Ground-state bootstrap of a soft mode with three components

On the whole of ℝ³, with ħ = 1, H = ½(p_x² + p_y² + p_z²) + V and
  V = (x² + y² + z²) + 0.5(x² + y² + z²)² − 0.25(x²y² + x²z² + y²z²) + 0.25(x² + y² + z²)³.
Bound the ground energy E₀ on both sides.

Bounds, including derived ones, are rounded outwards (lower ones down, upper ones up). Widths and growth factors come from the printed numbers, and keep two significant digits.

Expanded, V = 0.25x⁶ + 0.75x⁴y² + 0.75x⁴z² + 0.75x²y⁴ + 1.5x²y²z² + 0.75x²z⁴ + 0.25y⁶ + 0.75y⁴z² + 0.75y²z⁴ + 0.25z⁶ + 0.5x⁴ + 0.75x²y² + 0.75x²z² + 0.5y⁴ + 0.75y²z² + 0.5z⁴ + x² + y² + z². The ground state is invariant under z → −z, y → −y, x → −x, (y, z) → (z, y) and (x, y) → (y, x). The partial derivatives of V are
  V_x = 1.5x⁵ + 3x³y² + 3x³z² + 1.5xy⁴ + 3xy²z² + 1.5xz⁴ + 2x³ + 1.5xy² + 1.5xz² + 2x
  V_y = 1.5x⁴y + 3x²y³ + 3x²yz² + 1.5y⁵ + 3y³z² + 1.5yz⁴ + 1.5x²y + 2y³ + 1.5yz² + 2y
  V_z = 1.5x⁴z + 3x²y²z + 3x²z³ + 1.5y⁴z + 3y²z³ + 1.5z⁵ + 1.5x²z + 1.5y²z + 2z³ + 2z
Stationarity, ⟨[H, O]⟩ = 0, gives
  O = xp_x: ⟨p_x²⟩ = 1.5⟨x⁶⟩ + 3⟨x⁴y²⟩ + 3⟨x⁴z²⟩ + 1.5⟨x²y⁴⟩ + 3⟨x²y²z²⟩ + 1.5⟨x²z⁴⟩ + 2⟨x⁴⟩ + 1.5⟨x²y²⟩ + 1.5⟨x²z²⟩ + 2⟨x²⟩
So E₀ = ⟨ε⟩, with ε = x⁶ + 3x⁴y² + 3x⁴z² + 3x²y⁴ + 6x²y²z² + 3x²z⁴ + y⁶ + 3y⁴z² + 3y²z⁴ + z⁶ + 1.5x⁴ + 2.25x²y² + 2.25x²z² + 1.5y⁴ + 2.25y²z² + 1.5z⁴ + 2x² + 2y² + 2z².

Every state has ⟨O†O⟩ ≥ 0, and the ground state also has ⟨O†[H, O]⟩ ≥ 0, as O cannot lower its energy. For O = ∂_x + W, with a polynomial W, these are ⟨P⟩ ≥ 0 and ⟨N⟩ ≥ 0, where
  P = xV_x + W² − W_x, N = ½V_xx − 2WV_x + 0.5|∇W|², and likewise in the other variables.

From below:
  O = ∂_x + 1.9x + 0.44x³ + 0.38xy² + 0.38xz²: P₁ = 1.6936x⁶ + 3.3344x⁴y² + 3.3344x⁴z² + 1.6444x²y⁴ + 3.2888x²y²z² + 1.6444x²z⁴ + 3.672x⁴ + 2.944x²y² + 2.944x²z² + 4.29x² − 0.38y² − 0.38z² − 1.9
  O = ∂_y + 1.9y + 0.38x²y + 0.44y³ + 0.38yz²: P₂ = 1.6444x⁴y² + 3.3344x²y⁴ + 3.2888x²y²z² + 1.6936y⁶ + 3.3344y⁴z² + 1.6444y²z⁴ + 2.944x²y² + 3.672y⁴ + 2.944y²z² − 0.38x² + 4.29y² − 0.38z² − 1.9
  O = ∂_z + 1.9z + 0.38x²z + 0.38y²z + 0.44z³: P₃ = 1.6444x⁴z² + 3.2888x²y²z² + 3.3344x²z⁴ + 1.6444y⁴z² + 3.3344y²z⁴ + 1.6936z⁶ + 2.944x²z² + 2.944y²z² + 3.672z⁴ − 0.38x² − 0.38y² + 4.29z² − 1.9
  ε − 0.505P₁ − 0.505P₂ − 0.505P₃ = 0.144732x⁶ + 0.485706x⁴y² + 0.485706x⁴z² + 0.485706x²y⁴ + 1.017468x²y²z² + 0.485706x²z⁴ + 0.144732y⁶ + 0.485706y⁴z² + 0.485706y²z⁴ + 0.144732z⁶ − 0.35436x⁴ − 0.72344x²y² − 0.72344x²z² − 0.35436y⁴ − 0.72344y²z² − 0.35436z⁴ + 0.21735x² + 0.21735y² + 0.21735z² + 2.8785
This equals 2.8785 + Σ vᵀGv, where the positive pivots of G's Gaussian elimination show that it is a sum of squares:
  v = (xz², xy², x³, x), G = [0.191706, 0.168734, 0.146853, −0.18072; 0.168734, 0.191706, 0.146853, −0.18072; 0.146853, 0.146853, 0.144732, −0.17718; −0.18072, −0.18072, −0.17718, 0.21735], pivots ≈ 0.19, 0.043, 0.025, 4.2×10⁻⁴
  v = (yz², y³, x²y, y), G = [0.191706, 0.146853, 0.17, −0.18072; 0.146853, 0.144732, 0.147, −0.17718; 0.17, 0.147, 0.192, −0.181; −0.18072, −0.17718, −0.181, 0.21735], pivots ≈ 0.19, 0.032, 0.033, 4.2×10⁻⁴
  v = (z³, y²z, x²z, z), G = [0.144732, 0.147, 0.147, −0.17718; 0.147, 0.192, 0.17, −0.181; 0.147, 0.17, 0.192, −0.181; −0.17718, −0.181, −0.181, 0.21735], pivots ≈ 0.14, 0.043, 0.033, 4.1×10⁻⁴
Hence E₀ ≥ 2.8785.

From above:
  O = ∂_x + 2.7x: N₄ = −8.1x⁶ − 16.2x⁴y² − 16.2x⁴z² − 8.1x²y⁴ − 16.2x²y²z² − 8.1x²z⁴ − 7.05x⁴ − 3.6x²y² − 3.6x²z² + 0.75y⁴ + 1.5y²z² + 0.75z⁴ − 7.8x² + 0.75y² + 0.75z² + 4.645
  O = ∂_y + 2.7y: N₅ = −8.1x⁴y² − 16.2x²y⁴ − 16.2x²y²z² − 8.1y⁶ − 16.2y⁴z² − 8.1y²z⁴ + 0.75x⁴ − 3.6x²y² + 1.5x²z² − 7.05y⁴ − 3.6y²z² + 0.75z⁴ + 0.75x² − 7.8y² + 0.75z² + 4.645
  O = ∂_z + 2.7z: N₆ = −8.1x⁴z² − 16.2x²y²z² − 16.2x²z⁴ − 8.1y⁴z² − 16.2y²z⁴ − 8.1z⁶ + 0.75x⁴ + 1.5x²y² − 3.6x²z² + 0.75y⁴ − 3.6y²z² − 7.05z⁴ + 0.75x² + 0.75y² − 7.8z² + 4.645
  −ε − 0.2N₄ − 0.2N₅ − 0.2N₆ = 0.62x⁶ + 1.86x⁴y² + 1.86x⁴z² + 1.86x²y⁴ + 3.72x²y²z² + 1.86x²z⁴ + 0.62y⁶ + 1.86y⁴z² + 1.86y²z⁴ + 0.62z⁶ − 0.39x⁴ − 1.11x²y² − 1.11x²z² − 0.39y⁴ − 1.11y²z² − 0.39z⁴ − 0.74x² − 0.74y² − 0.74z² − 2.787
This equals −3.43 + Σ vᵀGv:
  v = (z², y², x², 1), G = [0.791, 0.5571, 0.826, −0.6955; 0.5571, 0.4246, 0.611, −0.511; 0.826, 0.611, 0.9148, −0.7546; −0.6955, −0.511, −0.7546, 0.643], pivots ≈ 0.79, 0.032, 0.026, 0.014
  v = (xz², xy², x³, x), G = [0.7154, 1.0712, 0.5477, −0.6997; 1.0712, 1.86, 0.93, −1.166; 0.5477, 0.93, 0.62, −0.6524; −0.6997, −1.166, −0.6524, 0.7692], pivots ≈ 0.72, 0.26, 0.15, 0.0019
  v = (yz², y³, y), G = [0.5686, 0.48105, −0.3645; 0.48105, 0.62, −0.4073; −0.3645, −0.4073, 0.282], pivots ≈ 0.57, 0.21, 0.0024
  v = (z³, y²z, x²z, z), G = [0.62, 0.6457, 0.5723, −0.5905; 0.6457, 0.8979, 0.7888, −0.7476; 0.5723, 0.7888, 0.7646, −0.6813; −0.5905, −0.7476, −0.6813, 0.651], pivots ≈ 0.62, 0.23, 0.071, 0.0033
Hence E₀ ≤ 3.43.

Give weight 1 to x, y and z and weight 3 to each momentum. Both conditions, for all O up to a total weight, and stationarity, for products of two such O, form a semidefinite program in the moments. Its least and greatest ⟨H⟩ bound E₀, and its duals are checked exactly. The width between the bounds is relative to the zero-point energy, E₀ − min V ≈ 2.92.

constraints | free moments | lower | upper | width | seconds
⟨V⟩ with position moments only | 6 | −0.0001 | none | — | 0.03
weight 3, without ⟨O†[H, O]⟩ ≥ 0 | 6 | 2.886 | none | — | 0.07
weight 3 (23 operators) | 8 | 2.886 | 3.15 | 0.090 | 0.09
weight 4 (47 operators) | 16 | 2.910 | 2.9244 | 0.0049 | 0.2
weight 5 (86 operators) | 26 | 2.92076 | 2.92137 | 2.1×10⁻⁴ | 0.4
weight 6 (150 operators) | 40 | 2.9211725 | 2.9211854 | 4.4×10⁻⁶ | 0.9
weight 7 (249 operators) | 61 | 2.92117814 | 2.92117815 | 3.4×10⁻⁹ | 1

Trial states give E₀ ≤ 2.933 (Hartree product) and E₀ ≤ 2.92117815 (24 oscillator states a variable). The bootstrap's upper bound passes the first at weight 4.

With constraints left out at weight 4, each bound's distance from the opposite end of the best interval, [2.92117814, 2.92117815], grows by the factor in brackets:

restriction | lower | upper
momenta appear in no product | 2.886 (×3.1) | 3.15 (×71)
no O above weight 3 mixes variables | 2.886 (×3.1) | 3.13 (×65)
no O above weight 3 mixes three variables | 2.910 (×1.0) | 2.9244 (×1.0)
⟨O†O⟩ only without momenta | 1.33 (×140) | 3.40 (×150)
⟨O†O⟩ only to weight 3 | 2.886 (×3.1) | 3.15 (×71)

The same constraints bound other means. The further columns are uncertified.

mean of | certified at weight 4 | a loose optimum at weight 3, without ⟨O†[H, O]⟩ ≥ 0 | Hartree product state
x² | [0.2082, 0.2114] | 0.21 | 0.21
x²y² | [0.0413, 0.0442] | 0.045 | 0.043
x⁴ | [0.1232, 0.1288] | 0.13 | 0.12
p_x² | [1.1975, 1.2058] | 1.18 | 1.21

The covariance of x² and y² is in [−0.0034, 0.0009], which leaves its sign open. The variance of x is at least 0.208, so the dipole sum rule makes its polarizability at least 4 × 0.208² ≥ 0.173. The harmonic approximation min V + ½Σω, with min V ≈ 0 and ω ≈ 1.41, 1.41, 1.41, gives 2.115, which is provably too low.